Choosing N-representability conditions beyond P, Q and G: 8 electrons in 7 orbitals of the molecule NC(O)=CO with its C2–C4 bond stretched to 2.75 Å

The molecule C₂H₅NO₂ (SMILES NC(O)=CO, with its heavy atoms numbered from the left), with its C2–C4 bond stretched from 1.33 to 2.75 Å. Bond lengths in Å: C4–H9 1.07. We keep 8 electrons in 7 localized RHF/6-31G orbitals, and freeze the other 32. Filled in the mean field: 1 = σ(C4–H9), 2 = sp(C2), 3 = sp(N), 4 = p(C4). Empty: 5 = p(C2), 6 = p′(C4), 7 = σ*(C4–H9).

H = Σ h_pq E_pq + ½ Σ (pq|rs)(E_pq E_rs − δ_qr E_ps), where E_pq = a_p†a_q + b_p†b_q, and a and b annihilate up and down electrons. Our bounds are for this finite model, defined by these rounded integrals, with h_pq = h_qp, (pq|rs) = (qp|rs) = (rs|pq) and all others zero. Repulsion integrals under 8 were replaced by their mean field. All energies are in millihartree.
h11 = −3006, h22 = −2616, h33 = −2314, h44 = −2502, h55 = −2163, h66 = −2550, h77 = −2034, h12 = −10, h16 = −31, h17 = −271, h23 = 27, h25 = 16, h26 = −58, h27 = −7, h34 = 8, h35 = 51, h36 = −21, h45 = 34, h67 = −143
(11|11) = 672, (11|22) = 215, (11|33) = 134, (11|44) = 494, (11|55) = 168, (11|66) = 492, (11|77) = 632, (22|22) = 633, (22|33) = 284, (22|44) = 239, (22|55) = 503, (22|66) = 295, (22|77) = 203, (33|33) = 651, (33|44) = 140, (33|55) = 363, (33|66) = 157, (33|77) = 129, (44|44) = 555, (44|55) = 187, (44|66) = 513, (44|77) = 457, (55|55) = 550, (55|66) = 223, (55|77) = 161, (66|66) = 602, (66|77) = 458, (77|77) = 652
(14|14) = 64, (16|16) = 57, (17|17) = 152, (25|25) = 67, (26|26) = 38, (35|35) = 56, (46|46) = 30, (47|47) = 32, (67|67) = 31
(11|12) = −13, (11|16) = −37, (11|17) = 26, (11|26) = 53, (11|27) = 20, (11|35) = −10, (11|36) = 8, (11|45) = −36, (11|67) = −11, (22|16) = 28, (22|17) = 28, (22|26) = −84, (22|27) = −21, (22|35) = −64, (22|45) = 25, (22|67) = 14, (33|16) = 11, (33|17) = 9, (33|25) = −8, (33|26) = −32, (33|35) = 105, (33|36) = −12, (33|45) = 18, (44|17) = 106, (44|26) = 55, (44|35) = −13, (44|36) = 9, (44|45) = −40, (44|67) = −14, (55|16) = 17, (55|17) = 18, (55|26) = −74, (55|27) = −17, (55|35) = −52, (55|45) = 31, (55|67) = 9, (66|16) = 14, (66|17) = 115, (66|26) = 61, (66|35) = −19, (66|36) = 10, (66|45) = −32, (66|67) = −10, (77|12) = −15, (77|16) = −32, (77|17) = −27, (77|26) = 49, (77|27) = 22, (77|35) = −9, (77|45) = −33, (77|67) = −10
(12|16) = 11, (12|17) = 10, (14|46) = 9, (14|47) = 40, (16|17) = 14, (16|67) = 34, (17|26) = 16, (17|27) = −8, (17|45) = −10, (23|25) = −17, (24|25) = 9, (25|56) = −16, (26|35) = 12, (26|45) = −12

How cheaply can we bound the energy E of the lowest singlet to within 5? The variational 2-RDM (two-electron reduced density matrix) lower bound, or bootstrap, is a semidefinite program. Its unknowns are the one- and two-body moments (expectation values), and it minimizes ⟨H⟩ under conditions that the true state meets. The moments that it finds, the minimizer, need not be those of any state. They can be taken real, and averaged over spin rotations. We start with the sum rules ⟨N⟩ = 8, ⟨E_pq N⟩ = 8⟨E_pq⟩ and ⟨S²⟩ = 0, and with ⟨O†O⟩ ≥ 0 for every O that removes two electrons (the P condition), adds two (Q) or moves one (G). At each step we try further conditions, going on to larger ones, up to a limit, if none gains much. We shortlist them by their results, and from that list keep the cheapest that meets the target, or else the cheapest that gains at least three quarters as much as the best.

For orbital 1, say, α1 = a1†a1, β1 = b1†b1, α1′ = 1 − α1, n1 = E11, m1 = 2 − n1, S1 is its spin, and z1, s1 and d1 project on zero, single and double occupation. A configuration lists the number of electrons in each orbital. The upper bound comes from a truncated configuration-interaction (CI) trial state, here CISDT (up to three electrons moved from 2222000), at −12514.33. Its main configurations, with their weights rounded down, are 2222000 69.2%, 2121110 14.5%, 2221100 7.7%, 2220020 3.4%, 2121101 1.2%, 2122010 0.73%. We build several such states with the help of full CI, which is affordable here, and pick one with a small error. Full CI also guides the search, by showing how much is left to gain. Numbers are computed in floating point unless they are called proved. Proved bounds are rounded outwards. Unproved energies and gains can be off by 1 in their last digit, as we round them so that they add up. Working uses the printed numbers, an expectation value given without working uses the unrounded moments, and a 0 may be a small number rounded.

Step 1. P, Q and G give −12534.35, which leaves a gap of 20.02. We show a few of the moments, rounded, in units of 10⁻³. We mostly pick ones that differ a lot from the trial state's, or that a test below depends on.
moment | meaning | trial state | minimizer
n5 | electrons in p(C2) | 258 | 471
m2m4 | holes in sp(C2) times holes in p(C4) | 161 | 370
m2n5 | holes in sp(C2) times electrons in p(C2) | 185 | 349
m3n5 | holes in sp(N) times electrons in p(C2) | 9 | 17
S4·S5 | spin correlation of p(C4) and p(C2) | −159 | −317
E62 | an electron from sp(C2) to p′(C4) | 224 | 341
E42² | a pair from sp(C2) to p(C4) | 14 | 33
Against the trial state, the minimizer changes the terms of H that move no electrons by +55.3. Among the others, it saves most on moving an electron from sp(C2) to p′(C4) (−29.9), then an electron from p′(C4) to σ*(C4–H9) (−10.4).
With K = n5 + n6 + n7 electrons excited, ⟨K(K − 1)⟩/⟨K⟩ would be 1 for double excitations alone. It is 0.86 in the trial state and 1.16 in the minimizer, whose excitations come in larger bunches.

Erdahl's T1 condition is ⟨O†O + OO†⟩ ≥ 0 for any sum O of products of three annihilators. The three-body terms cancel. T2 is like T1, but for products of a creator followed by two annihilators. The negative eigenvalues of the whole T1 matrix, over spin orbitals, add up to −538 in those units, with most weight on products of the orbitals 446 (11%), 255 (9%), 445 (7%) and 167 (7%). Those of T2 add up to −2629, led by 4†25 (7%), 5†46 (6%), 6†45 (5%) and 4†26 (4%).

To find the numbered tests, we scan thousands of simple inequalities at the minimizer, and pick a few that it breaks, favouring short ones with a large estimated gain.

(1) An orbital that is empty or doubly occupied acts as a spin ½ (Anderson's pseudospin), which adding a pair flips. W = ¼[(n2 − 1)(n4 − 1) + (E24² + E42²)] is a product of the pseudospins of sp(C2) and p(C4). It is ¼ or −¾ if neither is singly occupied, and otherwise 0. So W ≤ ¼(1 − s4).
⟨¼(1 − s4) − W⟩ = ⟨¼ m2 + ½ z4 − ¼ m2m4 − ½ E42²⟩ = ¼(317) + ½(29) − ¼(370) − ½(33) = −15.25, which is impossible. The trial state gives 19.5. Mixing in 15.25/34.75 ≈ 44% of the trial state would repair it, so alone it can close at most that much of the gap.

(2) An odd number of electrons in sp(C2) and sp(N) leaves a net spin. With Y = m2 + m3 − 2 n5 + 1 and T = S2 + S3, Y + 2Tz is odd, so its square is at least 1, and averaging over rotations gives 3Y² + 4T² ≥ 3.
⟨Y²⟩ = ⟨1 + 3 m2 + 3 m3 + 2 z2 + 2 z3 + 8 d5 + 2 m2m3 − 4 m2n5 − 4 m3n5⟩ = 1000 + 3(317) + 3(11) + 2(23) + 2(2) + 8(11) + 2(5) − 4(349) − 4(17) = 668
⟨T²⟩ = ⟨¾ s2 + ¾ s3 + 2 S2·S3⟩ = ¾(272) + ¾(6) + 2(0) = 208.5
⟨3Y² + 4T² − 3⟩ = 3(668) + 4(208.5) − 3000 = −162, which is impossible. The trial state gives 134. So alone it can close at most 162/296 ≈ 55% of the gap.

(3) This tests the amplitude for moving two electrons from p(C4) to sp(C2) and p′(C4) with the T2 operators u = b4†a2a5, v = b5†a4a6 and w = b6†a4a5, writing (u,v) for ⟨u†v + vu†⟩.
(u,u) = ⟨α2β4′α5 + α2′β4α5′⟩ = ⟨½ m2 − ¼ m2m4 − ¼ m2n5 + ¼ m4n5 + ⅓ S2·S4 + ⅓ S2·S5 + ⅓ S4·S5⟩ = ½(317) − ¼(370) − ¼(349) + ¼(508) + ⅓(−90) + ⅓(66) + ⅓(−317) ≈ −7.9, which is already impossible
(v,v) = ⟨α4β5′α6 + α4′β5α6′⟩ = ⟨½ n6 + ¼ m4n5 − ¼ m4n6 − ¼ n5n6 + ⅓ S4·S5 + ⅓ S4·S6 + ⅓ S5·S6⟩ = ½(352) + ¼(508) − ¼(427) − ¼(358) + ⅓(−317) + ⅓(58) + ⅓(−78) ≈ −5.6, which is already impossible
(w,w) = ⟨α4α5β6′ + α4′α5′β6⟩ = ⟨½ n5 − ¼ m4n5 + ¼ m4n6 − ¼ n5n6 + ⅓ S4·S5 + ⅓ S4·S6 + ⅓ S5·S6⟩ = ½(471) − ¼(508) + ¼(427) − ¼(358) + ⅓(−317) + ⅓(58) + ⅓(−78) ≈ 13.4
(u,v) = 0
(u,w) = ⟨−a2†b6†b4a4⟩ = ⟨−½ E24E64⟩ = −½(52) = −26
(v,w) = ⟨−a6†b6†b5a5⟩ = ⟨−½ E65²⟩ = −½(21) = −10.5
For O = 2u + v + w, (O,O) = 4(−7.9) + (−5.6) + 13.4 + 4(0) + 4(−26) + 2(−10.5) ≈ −149, which is impossible. The trial state gives 15.

T2′ extends T2 by letting each of its two squares add its own single annihilators, on any of the same orbitals, to O. Braces limit O to some orbitals. Three sets in braces give the orbitals for each of O's three factors. We can ask that a few orbitals have a positive reduced density matrix, with only the electron numbers and spins that the other orbitals can complete. Its higher moments are new unknowns, shared with any other condition on those orbitals.
A condition's cost is its number of Lagrange multipliers: one for an equation or inequality, and r(r + 1)/2 for each spin block with r rows, which makes 3724 for P, Q and G. Its least eigenvalue is that of its matrix at the current minimizer, in the moments' units, with a row for each distinct product of operators. Its gain is the rise in the bound when we add it and solve again. A density matrix has a row for each allowed state. Higher moments are chosen to make the least eigenvalue as large as possible, even where kept conditions share them.
To search for good orbitals for a type of condition, we estimate the gains of many choices, solve with up to three of the most promising, and list the best. Other candidates may just take the orbitals of a numbered test. In all we solve with 15 conditions, and list 9.
condition | cost | least eigenvalue | gain
(2) alone | 1 | – | 0.21
(1) alone | 1 | – | 0.46
density matrix of {2,4} | 15 | −7.9 | 0.90
T2′ on {2,4} | 81 | −18 | 0.21
density matrix of {2,3,5} | 105 | −0.46 | 0.23
T1 on {4,5}{2,4,6}{2,5,6} | 181 | −30 | 4.01
T2 on {4,5,6}†{2,4}{5,6} | 378 | −31 | 1.60
T2 on {2,4,5} | 423 | −34 | 2.41
density matrix of {2,4,5,6} | 902 | −1.4 | 6.33
We keep the density matrix of {2,4,5,6}, and the gap falls to 13.69.

Step 2. The unit is now 10⁻⁴.
moment | meaning | trial state | minimizer
m4 | holes in p(C4) | 3260 | 4742
z1 | σ(C4–H9) empty | 65 | 129
m1n6 | holes in σ(C4–H9) times electrons in p′(C4) | 65 | 372
S4·S5 | spin correlation of p(C4) and p(C2) | −1586 | −2429
E62 | an electron from sp(C2) to p′(C4) | 2241 | 3042
⟨K(K − 1)⟩/⟨K⟩ is 1.02, against 0.86 in the trial state.

The negative eigenvalues of T1 add up to −2734, led by 167 (14%), 147 (10%), 157 (6%) and 256 (6%). Those of T2 add up to −11022, led by 1†14 (3%), 4†17 (3%), 1†16 (3%) and 6†17 (3%).

(4) An odd number of electrons in σ(C4–H9), p′(C4) and σ*(C4–H9) leaves a net spin. With Y = m1 − n6 − n7 + 1 and T = S1 + S6 + S7, Y + 2Tz is odd, so 3Y² + 4T² ≥ 3.
⟨Y²⟩ = ⟨1 + 3 m1 − n6 − n7 + 2 z1 + 2 d6 + 2 d7 − 2 m1n6 − 2 m1n7 + 2 n6n7⟩ = 10000 + 3(281) − 3448 − 557 + 2(129) + 2(429) + 2(127) − 2(372) − 2(493) + 2(236) = 6950
⟨T²⟩ = ⟨¾ s1 + ¾ s6 + ¾ s7 + 2 S1·S6 + 2 S1·S7 + 2 S6·S7⟩ = ¾(24) + ¾(2590) + ¾(302) + 2(−2) + 2(−1) + 2(−28) = 2125
⟨3Y² + 4T² − 3⟩ = 3(6950) + 4(2125) − 30000 = −650, which is impossible. The trial state gives 63.

(5) This tests the amplitude for moving an electron from σ(C4–H9) to σ*(C4–H9) with the T2 operators u = b1†a1a7 and v = b4†a1a4.
(u,u) = ⟨α1β1′α7 + α1′β1α7′⟩ = ⟨½ m1 − z1 + ⅔ S1·S7⟩ = ½(281) − 129 + ⅔(−1) ≈ 10.8
(v,v) = ⟨α1α4β4′ + α1′α4′β4⟩ = ⟨½ m4 − z4 + ⅔ S1·S4⟩ = ½(4742) − 376 + ⅔(−7) ≈ 1990
(u,v) = ⟨−a7†b4†b1a4⟩ = ⟨⅙ E71m4 − ⅓ E74E41⟩ = ⅙(−90) − ⅓(−843) = 266
For O = 8u − v, (O,O) = 64(10.8) + 1990 − 16(266) ≈ −1575, which is impossible. The trial state gives 1140.

Doublet or quartet limits O to that spin.
We solve with 17 conditions, and list 8.
condition | cost | least eigenvalue | gain
(5) with any coefficients | 3 | −24 | 0.36
(4) for every choice of orbitals | 35 | – | 0.34
T2 on {1,6} | 39 | −13 | 0.08
density matrix of {1,4,7} | 105 | −5.4 | 1.32
T2′ on {1,6,7} | 606 | −51 | 1.85
T1 on {1,7}{6,7}{1,2,3,4,5,6} | 757 | −61 | 3.19
quartet T2 on {1,4,6,7}†{1,4,6,7}{2,4,6,7} | 820 | −60 | 3.08
density matrix of {1,2,6,7} | 902 | −2.7 | 5.59
We keep the density matrix of {1,2,6,7}, and the gap falls to 8.10.

Step 3.
moment | meaning | trial state | minimizer
m4 | holes in p(C4) | 3260 | 4601
n5n7 | electrons in p(C2) times electrons in σ*(C4–H9) | 150 | 383
S4·S5 | spin correlation of p(C4) and p(C2) | −1586 | −2286
E62 | an electron from sp(C2) to p′(C4) | 2241 | 2896
E76 | an electron from p′(C4) to σ*(C4–H9) | 733 | 1022

The negative eigenvalues of T1 add up to −1393, led by 147 (15%), 256 (7%), 157 (5%) and 167 (4%). Those of T2 add up to −5268, led by 5†17 (5%), 4†17 (4%), 7†47 (3%) and 1†14 (3%).

(6) This tests the amplitude for moving an electron from p′(C4) to σ*(C4–H9) with the T2 operators u = a5†a1a7, v = a5†a1a6, w = a5†a6a7 and x = b5†a7b7.
(u,u) = ⟨α1α5′α7 + α1′α5α7′⟩ = ⟨½ n7 + ¼ m1n5 − ¼ m1n7 − ¼ n5n7 − ⅓ S1·S5 + ⅓ S1·S7 − ⅓ S5·S7⟩ = 131
(v,v) = ⟨α1α5′α6 + α1′α5α6′⟩ = ⟨½ n6 + ¼ m1n5 − ¼ m1n6 − ¼ n5n6 − ⅓ S1·S5 + ⅓ S1·S6 − ⅓ S5·S6⟩ = 1369
(w,w) = ⟨α5′α6α7 + α5α6′α7′⟩ = ⟨½ n5 − ¼ n5n6 − ¼ n5n7 + ¼ n6n7 − ⅓ S5·S6 − ⅓ S5·S7 + ⅓ S6·S7⟩ = 1436
(x,x) = ⟨β5′α7β7 + β5α7′β7′⟩ = ⟨½ n5 + d7 − ½ n5n7⟩ = 1723
(u,v) = ⟨a7†a6 − a7†a6α1′ − a7†a6α5⟩ = ⟨½ E76 − ⅙ E76m1 − ⅙ E76n5 − ⅙ E71E16 + ⅙ E56E75⟩ = 425
(u,w) = ⟨−a6†a1α5 + a6†a1α7⟩ = ⟨−⅙ E61n5 + ⅙ E61n7 + ⅙ E51E65 − ⅙ E71E67⟩ = 112
(u,x) = ⟨−a5†b7†b5a1⟩ = ⟨−⅙ E71n5 − ⅓ E51E75⟩ = −143
(v,w) = ⟨a7†a1α5 − a7†a1α6⟩ = ⟨⅙ E71n5 − ⅙ E71n6 − ⅙ E51E75 + ⅙ E61E76⟩ = −70
(v,x) = 0
(w,x) = ⟨−a5†b7†b5a6⟩ = ⟨−⅙ E76n5 − ⅓ E56E75⟩ = −147
For O = 13u − 4v − w + x, (O,O) = 169(131) + 16(1369) + 1436 + 1723 − 104(425) − 26(112) + 26(−143) + 8(−70) − 8(0) − 2(−147) = −3894, which is impossible. The trial state gives 1545.

We solve with 21 conditions, and list 9.
condition | cost | least eigenvalue | gain
(6) with any coefficients | 10 | −21 | 0.15
density matrix of {1,4,7} | 105 | −1.6 | 0.36
T2 on {1,4,7} | 423 | −8.4 | 0.01
T1 on {3,4}{1,6,7}{1,2,6,7} | 543 | −22 | 0.42
T2′ on {1,4,7} | 606 | −8.6 | 0.01
quartet T2 on {1,4,5,7}†{1,5,6,7}{4,5,6,7} | 820 | −43 | 0.44
T1 on {1,3,4,6,7} | 875 | −22 | 0.40
density matrix of {1,4,6,7} | 902 | −0.73 | 1.19
T1 on {1,4,7}{1,2,4,6}{3,4,5,7} | 2405 | −48 | 0.63
We keep the density matrix of {1,4,6,7}, and the gap falls to 6.91.

Step 4.
moment | meaning | trial state | minimizer
m4 | holes in p(C4) | 3260 | 4437
n5n7 | electrons in p(C2) times electrons in σ*(C4–H9) | 150 | 342
S4·S5 | spin correlation of p(C4) and p(C2) | −1586 | −2166
E62 | an electron from sp(C2) to p′(C4) | 2241 | 2804
E76 | an electron from p′(C4) to σ*(C4–H9) | 733 | 997
Against the trial state, the minimizer changes the terms of H that move no electrons by +33.5. Among the others, it saves most on moving an electron from sp(C2) to p′(C4) (−13.7), then an electron from p′(C4) to σ*(C4–H9) (−9.0), then a pair from σ(C4–H9) to σ*(C4–H9) (−5.5).

The negative eigenvalues of T1 add up to −951, led by 147 (6%), 137 (6%), 456 (5%) and 255 (5%). Those of T2 add up to −4277, led by 5†17 (3%), 2†46 (3%), 5†46 (2%) and 6†25 (2%).

(7) This tests the amplitude for moving an electron from p′(C4) to σ*(C4–H9) with the T2 operators u = b5†a1a7 and v = b5†a1a6.
(u,u) = ⟨α1β5′α7 + α1′β5α7′⟩ = ⟨½ n7 + ¼ m1n5 − ¼ m1n7 − ¼ n5n7 + ⅓ S1·S5 + ⅓ S1·S7 + ⅓ S5·S7⟩ = ½(476) + ¼(133) − ¼(327) − ¼(342) + ⅓(−17) + ⅓(−3) + ⅓(−73) = 73
(v,v) = ⟨α1β5′α6 + α1′β5α6′⟩ = ⟨½ n6 + ¼ m1n5 − ¼ m1n6 − ¼ n5n6 + ⅓ S1·S5 + ⅓ S1·S6 + ⅓ S5·S6⟩ = ½(3306) + ¼(133) − ¼(140) − ¼(2232) + ⅓(−17) + ⅓(−5) + ⅓(−733) ≈ 842
(u,v) = ⟨a7†a6 − a7†a6α1′ − a7†a6β5⟩ = ⟨½ E76 − ⅙ E76m1 − ⅓ E76n5 − ⅙ E71E16 − ⅙ E56E75⟩ = ½(997) − ⅙(57) − ⅓(590) − ⅙(24) − ⅙(124) ≈ 268
For O = 3u − v, (O,O) = 9(73) + 842 − 6(268) = −109, which is impossible. The trial state gives 45.

Three-positivity is ⟨O†O⟩ ≥ 0 for every O with terms of degree one and three, with the three-body moments as new unknowns.
We solve with 21 conditions, and list 9.
condition | cost | least eigenvalue | gain
T2 on {5}†{1}{6,7} | 13 | −11 | 0.07
density matrix of {3,4,6} | 105 | −0.28 | 0.01
density matrix of {2,3,4,5} | 902 | −0.57 | 0.78
three-positivity on {3,4,6} | 1094 | −1.3 | 0.00
T2 on {1,5,6,7} | 2380 | −13 | 0.09
T1 on {1,4,7}{1,2,4,6}{3,4,5,7} | 2405 | −21 | 0.12
T1 on {2,3,4,5,6,7} | 2695 | −40 | 0.63
T2′ on {1,3,6,7} | 2928 | −25 | 0.11
T2′ on {2,3,4,5,6,7}†{2,4,5}{2,4,5,6} | 5919 | −30 | 0.24
We keep the density matrix of {2,3,4,5}, and the gap falls to 6.13.

We stop here, as the program now has too many unknowns.

These four additions cost 3608, and fall short of the target. Leaving out each addition in turn would lose 1.71, 1.49, 1.22 and 0.78. For comparison, P, Q and G would leave 8.45 with all of T1 at a cost of 6958, or 5.06 with all of T2′ at a cost of 74781.

For the conditions that we kept, the Lagrange multipliers write H as a constant plus terms with nonnegative expectation values (a sum-of-squares certificate, too long to print). Rounding them and the trial state, checking in exact arithmetic and rounding the result outwards proves −12520.47 ≤ E ≤ −12514.33.
Evaluating the certificate in the trial state shows where the remaining gap is, rounded so as to add up: 0.62 in P, 0.44 in Q, 3.00 in G, 0.77 in the density matrix of {2,4,5,6}, 0.47 in the density matrix of {1,2,6,7}, 0.30 in the density matrix of {1,4,6,7} and 0.53 in the density matrix of {2,3,4,5}. Full CI gives −12518.59, so 4.26 of the gap is the trial state's own error.